Casimir bounds for spins 3/2 on a hexacapped hexagonal bipyramid

All 14 sites have spin s = 3/2. H = Σ J Sᵢ·Sⱼ over 36 bonds:
J = 4 on 1–13, 2–13, 3–13, 4–13, 5–13, 6–13
J = 2 on 1–7, 1–12, 2–7, 2–8, 3–8, 3–9, 4–9, 4–10, 5–10, 5–11, 6–11, 6–12
J = 1 on 7–13, 8–14, 9–13, 10–14, 11–13, 12–14
J = −1 on 1–2, 1–6, 1–14, 2–3, 2–14, 3–4, 3–14, 4–5, 4–14, 5–6, 5–14, 6–14
Bound E₀, the lowest of its 2.7×10⁸ energies, by splitting H into solvable pieces.

Bounds are rounded outwards (lower ones down, upper ones up). Gaps, the slack and its shares come from the printed numbers.

If H is a sum of pieces, E₀ is at least the sum of their lowest eigenvalues. S(A) sums the spins on the sites A, so S(A)² = Σ s(s+1) + 2Σ Sᵢ·Sⱼ. Two such spins of sizes a and b, coupled to c (written a ⊗ b → c), have S(A)·S(B) = [c(c+1) − a(a+1) − b(b+1)]/2. Images are under the 6 symmetries generated by (1 2)(3 6)(4 5)(8 12)(9 11) and (1 3 5)(2 4 6)(7 9 11)(8 10 12).

Minimizing each bond, E₀ ≥ −12×(3/2)×(3/2) − 12×2×(3/2)×(3/2 + 1) − 6×4×(3/2)×(3/2 + 1) − 6×(3/2)×(3/2 + 1) = −229.5. That would need S₁₃·S(1…7,9,11) = −9×3.75 = −33.75, below its minimum −21.75.

A star is a site with some of its neighbours. A linear program shares the couplings among stars:
  3 S₁₃·S(1…6) ≥ −3×(3/2)×(9 + 1) = −45
  S₁·S(7,12,13) ≥ −(3/2)×(9/2 + 1) = −8.25 [6 images]
  S₇·S(1,2,13) ≥ −(3/2)×(9/2 + 1) = −8.25; likewise S₉·S(3,4,13) and S₁₁·S(5,6,13)
  S₈·S(2,3,14) ≥ −(3/2)×(9/2 + 1) = −8.25; likewise S₁₀·S(4,5,14) and S₁₂·S(1,6,14)
  −S₁·S₂ ≥ −(3/2)×(3/2) = −2.25; likewise S₃·S₄ and S₅·S₆
  −S₁·S₆ ≥ −(3/2)×(3/2) = −2.25; likewise S₂·S₃ and S₄·S₅
  −S₁·S₁₄ ≥ −(3/2)×(3/2) = −2.25; likewise S₂·S₁₄, S₃·S₁₄, S₄·S₁₄, S₅·S₁₄ and S₆·S₁₄
Pairs in several pieces get their full J: 2×1 = 2 on 1–7, 1–12; 3 + 1 = 4 on 1–13 (and pairs equivalent by symmetry). So E₀ ≥ −45 − 6×8.25 − 3×8.25 − 3×8.25 − 3×2.25 − 3×2.25 − 6×2.25 = −171. No weights do better: ⟨Sᵢ·Sⱼ⟩ = 2.25 on 1–2, 1–6, 1–14; −3 on 1–7; −2.75 on 1–12, 8–14; −2.5 on 1–13; −2.25 on 7–13 (and images) obeys all such inequalities at this energy. But it makes S(1,2,7,13)² = 15 + 2×(2.25 − 2×3 − 2×2.5 − 2.25) = −7, below its minimum 0.

Adding triangles and tetrahedra:
  2 S₁₃·S(1…6) ≥ −2×(3/2)×(9 + 1) = −30
  S₁·S(7,12,13) ≥ −(3/2)×(9/2 + 1) = −8.25 [6 images]
  0.5 S(1,2,7,13)² ≥ 0; likewise S(3,4,9,13)² and S(5,6,11,13)²
  S₈·S(2,3,14) ≥ −(3/2)×(9/2 + 1) = −8.25; likewise S₁₀·S(4,5,14) and S₁₂·S(1,6,14)
  −2 S₁·S₂ ≥ −2×(3/2)×(3/2) = −4.5; likewise S₃·S₄ and S₅·S₆
  −S₁·S₆ ≥ −(3/2)×(3/2) = −2.25; likewise S₂·S₃ and S₄·S₅
  −S₁·S₁₄ ≥ −(3/2)×(3/2) = −2.25; likewise S₂·S₁₄, S₃·S₁₄, S₄·S₁₄, S₅·S₁₄ and S₆·S₁₄
Pairs in several pieces get their full J: 1 − 2 = −1 on 1–2; 2×1 = 2 on 1–7, 1–12; 2 + 2×1 = 4 on 1–13 (and pairs equivalent by symmetry). Subtract the squares' s(s+1) terms, 6×3.75 = 22.5. So E₀ ≥ −30 − 6×8.25 − 3×8.25 − 3×4.5 − 3×2.25 − 6×2.25 − 22.5 = −160.5. Bicliques such as S(13,14)·S(1…6) gain nothing.

S(A)², S(B)² and S(A)·S(B) commute, so mixed pieces are solvable too, bonded or not:
  2 S₁₃·S(1…6) ≥ −2×(3/2)×(9 + 1) = −30
  2 S₁·S(7,12,13) + 0.25 S(7,12,13)² is least at 3/2 ⊗ 9/2 → 3: 2×(−8.25) + 0.25×24.75 = −10.3125 [6 images]
  S₁₄·S(8,10,12) ≥ −(3/2)×(9/2 + 1) = −8.25
  −0.5 S(1,6,14)² ≥ −0.5×(9/2)×(11/2) = −12.375; likewise S(2,3,14)² and S(4,5,14)²
  −S₁·S₂ ≥ −(3/2)×(3/2) = −2.25; likewise S₃·S₄ and S₅·S₆
  −0.5 S₇·S₈ ≥ −0.5×(3/2)×(3/2) = −1.125; likewise S₇·S₁₂, S₈·S₉, S₉·S₁₀, S₁₀·S₁₁ and S₁₁·S₁₂
  −S₈·S₁₃ ≥ −(3/2)×(3/2) = −2.25; likewise S₁₀·S₁₃ and S₁₂·S₁₃
Pairs in several pieces get their full J: 2×2 = 4 on 1–13; 0.5 − 0.5 = 0 on 7–8; 2×0.5 = 1 on 7–13; 2×0.5 − 1 = 0 on 8–13 (and pairs equivalent by symmetry). So E₀ ≥ −30 − 6×10.3125 − 8.25 − 3×12.375 − 3×2.25 − 6×1.125 − 3×2.25 = −157.5.

Any state's mean energy bounds E₀ from above. A collinear state with 7…13 down frustrates 7–13, 9–13, 11–13 and gives −6×9 − 12×4.5 − 15×2.25 + 3×2.25 = −135. In a coupled state Sᵢ acts as gᵢS(A) (projection theorem), with g = 1 at first. Joining A to B adds the energy K times the product S(A)·S(B), where K = Σ J gᵢgⱼ over the bonds between them:
  Align S(1…6) to 9: g = 1/6, inner bonds −6×1×2.25 = −13.5.
  Align S(7…12) to 9: g = 1/6.
  S(1…6) with S₁₃, 9 ⊗ 3/2 → 15/2: product (63.75 − 90 − 3.75)/2 = −15, K = 6×4×(1/6) = 4, energy −60; g scales by (90 − 15)/63.75 = 20/17 and −3/17.
  S(1…6,13) with S₁₄, 15/2 ⊗ 3/2 → 9: product (90 − 63.75 − 3.75)/2 = 11.25, K = −6×1×(10/51) = −20/17, energy −225/17; g scales by (63.75 + 11.25)/90 = 5/6 and 1/6.
  S(1…6,13,14) with S(7…12), 9 ⊗ 9 → 0: product (0 − 90 − 90)/2 = −90, K = 12×2×(25/153)×(1/6) + 3×1×(−5/34)×(1/6) + 3×1×(1/6)×(1/6) = 203/306, energy −1015/17.
So E₀ ≤ −13.5 − 60 − 225/17 − 1015/17 = −4979/34, with S = 0.

method | certified E₀ | relative gap to −150.53
36 bonds | ≥ −229.50 | 52%
+ 1370 stars | ≥ −171.00 | 14%
+ 36 triangles and tetrahedra | ≥ −160.50 | 6.6%
+ 129 bicliques | ≥ −160.50 | 6.6%
23 pieces as above | ≥ −157.50 | 4.6%
SDP, ⟨O†O⟩ ≥ 0 for O linear in the spins (21 moments, <0.1 s) | ≥ −225.01 | 49%
SDP, O quadratic (772 moments, 2 s) | ≥ −150.80 | 0.18%
collinear | ≤ −135.00 | 10%
coupled | ≤ −146.44 | 2.7%
matrix-product state (80 multiplets kept, S = 0, 2 s) | ≤ −150.53 | 0

Uncertified ⟨Sᵢ·Sⱼ⟩, averaged over images, in the matrix-product state (coupled state in brackets): 2.19 (2.25) on 1–2, 2.17 (2.25) on 1–6, −2.73 (−2.45) on 1–7, −2.66 (−2.45) on 1–12, −2.45 (−2.50) on 1–13, 2.17 (2.21) on 1–14, 2.18 (2.21) on 7–13, −2.53 (−2.50) on 8–14. The last split's slack, −150.53 + 157.5 = 6.97, divides among its pieces by how far their means in that state (from unrounded correlations) exceed their minima:
piece | mean | minimum | share with images
2 S₁·S(7,12,13) + 0.25 S(7,12,13)² | −9.594 | −10.3125 | 62%
−0.5 S(1,6,14)² | −12.13 | −12.375 | 11%
2 S₁₃·S(1…6) | −29.35 | −30 | 9%
S₁₄·S(8,10,12) | −7.60 | −8.25 | 9%
−S₈·S₁₃ | −2.174 | −2.25 | 3%
−0.5 S₇·S₈ | −1.088 | −1.125 | 3%
−S₁·S₂ | −2.193 | −2.25 | 2%
Rounding makes the shares total 99%.